A ground-state bootstrap for a spin-½ chain with XX, XZ and ZX terms

Each site n ∈ ℤ has a spin ½, with Pauli matrices Xₙ, Yₙ, Zₙ, and

H = Σₙ [XₙXₙ₊₁ + 0.5 (XₙZₙ₊₁ + ZₙXₙ₊₁)].

Without a trial state, bound ⟨XₙZₙ₊₁⟩ and the energy per site, e, in every translation-invariant ground state.

Bounds are rounded outwards (lower ones down, upper ones up). Widths and percentages come from the printed bounds.

A ground state is stationary and no local operator A can lower its energy, so ⟨[H, A]⟩ = 0 and ⟨A†[H, A]⟩ ≥ 0. Here

[H, Xₙ] = 2i(0.5Xₙ₋₁Yₙ + 0.5YₙXₙ₊₁),
[H, Yₙ] = 2i(−0.5Xₙ₋₁Xₙ + Xₙ₋₁Zₙ + 0.5Zₙ₋₁Zₙ − 0.5XₙXₙ₊₁ + ZₙXₙ₊₁ + 0.5ZₙZₙ₊₁),
[H, Zₙ] = 2i(−Xₙ₋₁Yₙ − 0.5Zₙ₋₁Yₙ − YₙXₙ₊₁ − 0.5YₙZₙ₊₁).

A semidefinite program over locally translation-invariant density matrices on three spins gives only ⟨XₙZₙ₊₁⟩ ≥ −0.708. Each line adds one equation, or the real part of one inequality, rescaled and with its strings translated to the origin. It was picked for its gain and brevity, from up to 12 violated ones tried at that step. Its value at the previous optimum and the program's new bound follow.
- A = 2Z₂ + iX₁Y₂ + iZ₁Y₂: ⟨12X₁X₂ + 3X₁Z₂ + 5Z₁X₂ + 4X₁X₃ + 2X₁Z₃ + 4Z₁X₃ + 2Z₁Z₃⟩ ≤ −6 (was −2.19), and now ⟨XₙZₙ₊₁⟩ ≥ −0.640.
- A = Y₁: ⟨X₁X₂ − X₁Z₂ − Z₁X₂ − Z₁Z₂⟩ = 0 (was 0.71), and now ⟨XₙZₙ₊₁⟩ ≥ −0.594.
- A = 2X₁ − iY₁X₂: ⟨4X₁X₂ + 5X₁Z₂ + 7Z₁X₂ + 4X₁X₃⟩ ≤ −4 (was −2.64), and now ⟨XₙZₙ₊₁⟩ ≥ −0.578.
- A = 2X₁ − Z₁ − 2iY₁X₂: ⟨24X₁X₂ + 13X₁Z₂ + 21Z₁X₂ + 4Z₁Z₂ + 16X₁X₃ + 4Z₁X₃⟩ ≤ −16 (was −14.85), and now ⟨XₙZₙ₊₁⟩ ≥ −0.560.

Starting afresh from ⟨XₙZₙ₊₁⟩ ≤ 0.708:
- A = 2X₂ − Z₂ − 2iX₁Y₂: ⟨24X₁X₂ + 21X₁Z₂ + 13Z₁X₂ + 4Z₁Z₂ + 16X₁X₃ + 4X₁Z₃⟩ ≤ −16 (was 16.97), and now ⟨XₙZₙ₊₁⟩ ≤ 0.195.
- A = Y₁: ⟨X₁X₂ − X₁Z₂ − Z₁X₂ − Z₁Z₂⟩ = 0 (was 0.33), and now ⟨XₙZₙ₊₁⟩ ≤ 0.140.
- A = Y₂ − iY₁Y₂ − 2iZ₁Z₂: ⟨12X₁X₂ + 5X₁Z₂ + 2Y₁Y₂ + 7Z₁X₂ − 8X₁X₃ − 2X₁Z₃ + 2Z₁X₃ + 2Z₁Z₃⟩ ≤ −2 (was 0.04), and now ⟨XₙZₙ₊₁⟩ ≤ 0.137.
- A = 2X₂ − iX₁Y₂: ⟨4X₁X₂ + 7X₁Z₂ + 5Z₁X₂ + 4X₁X₃⟩ ≤ −4 (was −3.67), and now ⟨XₙZₙ₊₁⟩ ≤ 0.106.

Starting afresh from e ≤ 1.225:
- A = 2Z₂ + 2iX₁Y₂ + iZ₁Y₂: ⟨36X₁X₂ + 13X₁Z₂ + 15Z₁X₂ + 16X₁X₃ + 8X₁Z₃ + 8Z₁X₃ + 4Z₁Z₃⟩ ≤ −20 (was 60.16), and now e ≤ 0.004.
- A = X₁Z₂ − 2Y₁Y₂ − 2Z₁Z₂: ⟨18X₁X₂ + 11X₁Z₂ + 6Z₁X₂ + 2Z₁Z₂ − 18X₁X₃ − 4X₁Z₃ − 8Z₁X₃ − 2Z₁Z₃⟩ ≤ 0 (was 20.09), and now e ≤ −0.336.
- A = 3X₂ − iX₁Y₂: ⟨2X₁X₂ + 6X₁Z₂ + 5Z₁X₂ + 3X₁X₃⟩ ≤ −3 (was −0.87), and now e ≤ −0.372.

The state may be averaged over complex conjugation and over the Pauli strings that commute with H, which settles many equations. With the remaining ones that fit the window (for single strings A within it), and the inequalities of all A on k adjacent spins, the bounds are as follows. Widths are those of e, relative to the estimate |e| ≈ 1.216 from the trial state below.

spins | k | equations | ⟨XₙZₙ₊₁⟩ | e | width / |e| | time
3 | 2 | 1 | −0.525 to −0.094 | −1.225 to −0.471 | 62% | 0.05 s
4 | 3 | 14 | −0.468 to −0.231 | −1.225 to −0.676 | 45% | 0.2 s
5 | 3 | 40 | −0.444 to −0.273 | −1.21677 to −0.746 | 39% | 0.4 s
6 | 3 | 200 | −0.437 to −0.285 | −1.21677 to −0.799 | 34% | 6 s

A matrix-product state of bond dimension 8 has ⟨XₙZₙ₊₁⟩ = −0.3814 and proves e ≤ −1.216. On six spins:

conditions | ⟨XₙZₙ₊₁⟩
equations only | −0.667 to 0.667
equations, k = 1 | −0.667 to 0.667
equations, k = 2 | −0.461 to −0.178
equations, k = 3 | −0.437 to −0.285
e ≤ −1.216 only | −0.404 to −0.365
equations, k = 3, e ≤ −1.216 | −0.3850 to −0.3810

The interval from commutators, of width 0.152, is 3.9 times wider than the one from the trial energy, of width 0.039. On six spins positivity alone gives e ≥ −1.21677, and commutators add nothing to these digits. Without a trial state, the best bounds are −0.437 ≤ ⟨XₙZₙ₊₁⟩ ≤ −0.285 and −1.21677 ≤ e ≤ −0.799. They come from the first table's row for six spins. The programs' certificates are not printed.